Density-matrix bounds for the methylenecyclopropene radical cation (C₄H₄⁺) as the C1–C2 bond stretches, (7e, 8o)

The model geometry is planar C2v, with these bond lengths in Å: C1–C2 1.41; C2–C3, C2–C4 1.39; C3–C4 1.36; C1–H1, C1–H2 1.09; C3–H3, C4–H4 1.09. Angles: H1–C1–C2 120°, H3–C3–C2 150°. From there C1–C2 is set to r = 1.2, 1.41, 1.7, 2, 2.4, 2.8 and 3.5 Å, the pieces moving rigidly. At each point H is the Coulomb Hamiltonian of 7 electrons in the 8 natural orbitals of a ²B₁ CASSCF/6-31G solution, with 10 inner orbitals (6 a₁, 4 b₂) kept full. This finite model is defined by its integrals in double precision, and its lower bounds say nothing about the continuum.

Orbitals at 1.41 Å (C2v labels; main atomic weights):
1 (a₁): σ(C1–C2); C1 2p 36%, C2 2p 28%, C2 2s 23%
2 (a₁): σ(C3–C4); C3/C4 2p 81%, C3/C4 2s 11%
3 (b₁): π(C–C); C3/C4 2p 64%, C2 2p 33%
4 (b₁): mixed π; C1 2p 74%, C3/C4 2p 16%
5 (a₂): π*(C3–C4); C3/C4 2p 99%
6 (b₁): π*(C–C); C2 2p 57%, C1 2p 23%
7 (b₂): σ*(C3–C4); C3/C4 2p 64%, C3/C4 2s 29%
8 (a₁): σ*(C1–C2); C1 2p 32%, C2 2s 27%, C1 2s 20%

E(r) is H's lowest doublet eigenvalue, in millihartree (mEh) from −153.356 hartree. The correlation energy will mean its depth below Φ, the high-spin determinant of these orbitals with most weight in that state. How do the lower bounds hold up along this path, and what do they prove about its shape?

Energy bounds are rounded outwards (lower ones down, upper ones up). The gaps and percentages that follow come from the printed numbers.

⟨H⟩ is linear in the one- and two-electron density matrices (the moments), so its minimum under conditions that every state obeys is a lower bound, here certified in interval arithmetic. The minimizing moments are called the optimum. With annihilators a, occupations n = a†a and their total N, ⟨B†B⟩ ≥ 0 for any linear combination B of monomials aa (D), a†a† (Q) or a†a (G). For aaa (T1) or a†aa (T2), the three-electron terms cancel in ⟨B†B + BB†⟩ ≥ 0. With S_z = S = 1/2, the sum rules are ⟨X(N↑ − 4)⟩ = ⟨X(N↓ − 3)⟩ = ⟨XS₊⟩ = 0 for X = 1 or a†a.

Full CI gives the trial state Ψ (²B₁), which is numerically exact, so the gaps below are the lower bounds' own slack.
r | natural occupations | weight of Φ | correlation energy | E ≤
1.2 Å | 1.99 1.97 1.95 0.99 0.03 0.03 0.02 0.01 | 0.95 | 78.6 | −23.846
1.41 Å | 1.98 1.97 1.95 0.99 0.04 0.03 0.02 0.02 | 0.94 | 83.6 | −83.487
1.7 Å | 1.97 1.96 1.94 0.99 0.04 0.04 0.03 0.02 | 0.93 | 90.4 | −51.187
2 Å | 1.97 1.94 1.92 1.00 0.07 0.04 0.03 0.02 | 0.91 | 98.2 | 5.204
2.4 Å | 1.97 1.93 1.83 1.00 0.17 0.04 0.03 0.02 | 0.86 | 115 | 65.606
2.8 Å | 1.97 1.93 1.62 1.00 0.38 0.04 0.03 0.02 | 0.72 | 150 | 102.481
3.5 Å | 1.97 1.93 1.21 1.00 0.79 0.04 0.03 0.02 | 0.47 | 239 | 123.432
At 3.5 Å, Φ is a poor reference. It may lie well above the Hartree–Fock determinant, which would make the relative gaps there look smaller.

Lower bounds, with each gap as a share of the correlation energy:
r | DQ | DQG | DQG+T1 | DQG+T1+T2
1.2 Å | −229 (261%) | −33.15 (12%) | −26.75 (3.7%) | −24.117 (0.34%)
1.41 Å | −432 (417%) | −95.29 (14%) | −87.20 (4.4%) | −83.837 (0.42%)
1.7 Å | −572 (576%) | −66.11 (17%) | −56.21 (5.6%) | −51.663 (0.53%)
2 Å | −630 (647%) | −11.93 (17%) | −1.06 (6.4%) | 4.640 (0.57%)
2.4 Å | −635 (609%) | 45.98 (17%) | 58.24 (6.4%) | 64.949 (0.57%)
2.8 Å | −627 (486%) | 80.2 (15%) | 94.06 (5.6%) | 101.703 (0.52%)
3.5 Å | −624 (313%) | 98.6 (10%) | 114.71 (3.6%) | 122.677 (0.32%)
mean seconds | 0.6 | 1.1 | 2.4 | 16

Next is the DQG optimum, uncertified. An eigenvalue is the least value of a condition's mean square over B with coefficients of norm 1 (– if above −10⁻⁵). At 3.5 Å another doublet is so close that the optimum may resemble a mixture of states.
r | DQG gap | largest difference from Ψ's occupations | T1 eigenvalue | T2 eigenvalue | gap closed by T1
1.2 Å | 9.304 | 0.012 | −0.0065 | −0.011 | 69%
1.41 Å | 11.803 | 0.014 | −0.0084 | −0.015 | 69%
1.7 Å | 14.923 | 0.014 | −0.013 | −0.021 | 66%
2 Å | 17.134 | 0.019 | −0.018 | −0.024 | 63%
2.4 Å | 19.626 | 0.029 | −0.023 | −0.030 | 62%
2.8 Å | 22.281 | 0.040 | −0.033 | −0.036 | 62%
3.5 Å | 24.832 | 0.082 | −0.046 | −0.042 | 65%

At 1.41 Å, Ψ has the leading weights |22210000⟩ 0.944, |21111010⟩ 0.0095, |22012000⟩ 0.0091 (digits are occupations of that point's natural orbitals, in order). The DQG optimum violates T1, for example on orbitals 1 [σ(C1–C2)], 3 [π(C–C)] and 6 [π*(C–C)]. For B = a₆↑a₃↓a₁↓ (braces are anticommutators), {B†, B} = n₁↓n₃↓n₆↑ + (1−n₁↓)(1−n₃↓)(1−n₆↑) = 1 − n₁↓ − n₃↓ − n₆↑ + n₁↓n₃↓ + n₁↓n₆↑ + n₃↓n₆↑ has the mean 0.003 in Ψ, but −0.003 in that optimum. Alone, this inequality gives E ≥ −95.24, closing 0.4% of the gap.

That optimum also violates T2, for example on orbitals 2 [σ(C3–C4)] and 3 [π(C–C)]. For B = a†₃↑a₃↓a₂↓, {B†, B} = n₂↓(1−n₃↑)n₃↓ + (1−n₂↓)n₃↑(1−n₃↓) = n₃↑ − n₂↓n₃↑ + n₂↓n₃↓ − n₃↑n₃↓ has the mean 0.005 in Ψ, but −0.002 in that optimum. Alone, this inequality gains next to nothing.

At 3.5 Å, where the DQG gap is largest in mEh, Ψ has the leading weights |22210000⟩ 0.468, |22012000⟩ 0.264, |22111000⟩ 0.210. The DQG optimum violates T1, for example on orbitals 3 [σ(C1–C2)], 4 [C1 2pπ] and 5 [σ*(C1–C2)]. Take B₁ = a₄↓a₄↑a₃↑ and B₂ = a₅↑a₄↓a₄↑.
rounded mean of | Ψ | DQG
{B₁†, B₁} = n₃↑n₄↑n₄↓ + (1−n₃↑)(1−n₄↑)(1−n₄↓) = 1 − n₃↑ − n₄↑ − n₄↓ + n₃↑n₄↑ + n₃↑n₄↓ + n₄↑n₄↓ | 0.000 | 0.006
{B₂†, B₂} = n₄↑n₄↓n₅↑ + (1−n₄↑)(1−n₄↓)(1−n₅↑) | 0.000 | −0.005
{B₁†, B₂} = [n₄↑n₄↓ − (1−n₄↑)(1−n₄↓)]a†₃↑a₅↑ = −(1 − n₄↑ − n₄↓)a†₃↑a₅↑ | 0.000 | 0.020
The last column's −0.005 for B₂ is already impossible, and the cross term makes it worse. For B = B₁ − B₂, ⟨B†B + BB†⟩ = 0.006 − 0.005 − 2×0.020 = −0.039, against 0.000 in Ψ. Alone, this 2×2 block gives E ≥ 99.5, closing 3.6% of the gap.

That optimum also violates T2, for example on orbitals 3 [σ(C1–C2)], 4 [C1 2pπ] and 5 [σ*(C1–C2)]. Take B₁ = a†₅↓a₄↑a₃↑, B₂ = a†₃↓a₅↑a₄↑ and B₃ = a†₃↓a₄↑a₃↑.
rounded mean of | Ψ | DQG
{B₁†, B₁} = n₃↑n₄↑(1−n₅↓) + (1−n₃↑)(1−n₄↑)n₅↓ = n₅↓ + n₃↑n₄↑ − n₃↑n₅↓ − n₄↑n₅↓ | 0.495 | 0.467
{B₂†, B₂} = (1−n₃↓)n₄↑n₅↑ + n₃↓(1−n₄↑)(1−n₅↑) | 0.282 | 0.260
{B₃†, B₃} = n₃↑(1−n₃↓)n₄↑ + (1−n₃↑)n₃↓(1−n₄↑) | 0.043 | 0.036
{B₁†, B₂} = [n₄↑ + (1−n₄↑)]a†₃↑a†₃↓a₅↓a₅↑ = a†₃↑a†₃↓a₅↓a₅↑ | −0.367 | −0.336
{B₁†, B₃} = −[n₃↑n₄↑ − (1−n₃↑)(1−n₄↑)]a†₃↓a₅↓ = (1 − n₃↑ − n₄↑)a†₃↓a₅↓ | −0.132 | −0.131
{B₂†, B₃} = −[(1−n₃↓)n₄↑ − n₃↓(1−n₄↑)]a†₅↑a₃↑ = (n₃↓ − n₄↑)a†₅↑a₃↑ | 0.098 | 0.057
For B = B₁ + B₂ + B₃, the last column gives ⟨B†B + BB†⟩ = 0.467 + 0.260 + 0.036 − 2×0.336 − 2×0.131 + 2×0.057 = −0.057, against 0.018 in Ψ. Alone, this 3×3 block gives E ≥ 98.9, closing 1.2% of the gap.

One point's lower bound and another's upper bound enclose E(3.5 Å) − E(1.41 Å), which the trial energies put at 206.919.
conditions | at least | at most | width over that
DQG | 98.6 − (−83.487) = 182.087 | 123.432 − (−95.29) = 218.722 | 18%
DQG+T1 | 114.71 − (−83.487) = 198.197 | 123.432 − (−87.20) = 210.632 | 6.0%
DQG+T1+T2 | 122.677 − (−83.487) = 206.164 | 123.432 − (−83.837) = 207.269 | 0.53%
DQG proves that 1.41 Å is the lowest of these points in this orbital space, whereas DQ cannot rule out 1.2 Å, 1.7 Å, 2 Å, 2.4 Å, 2.8 Å or 3.5 Å.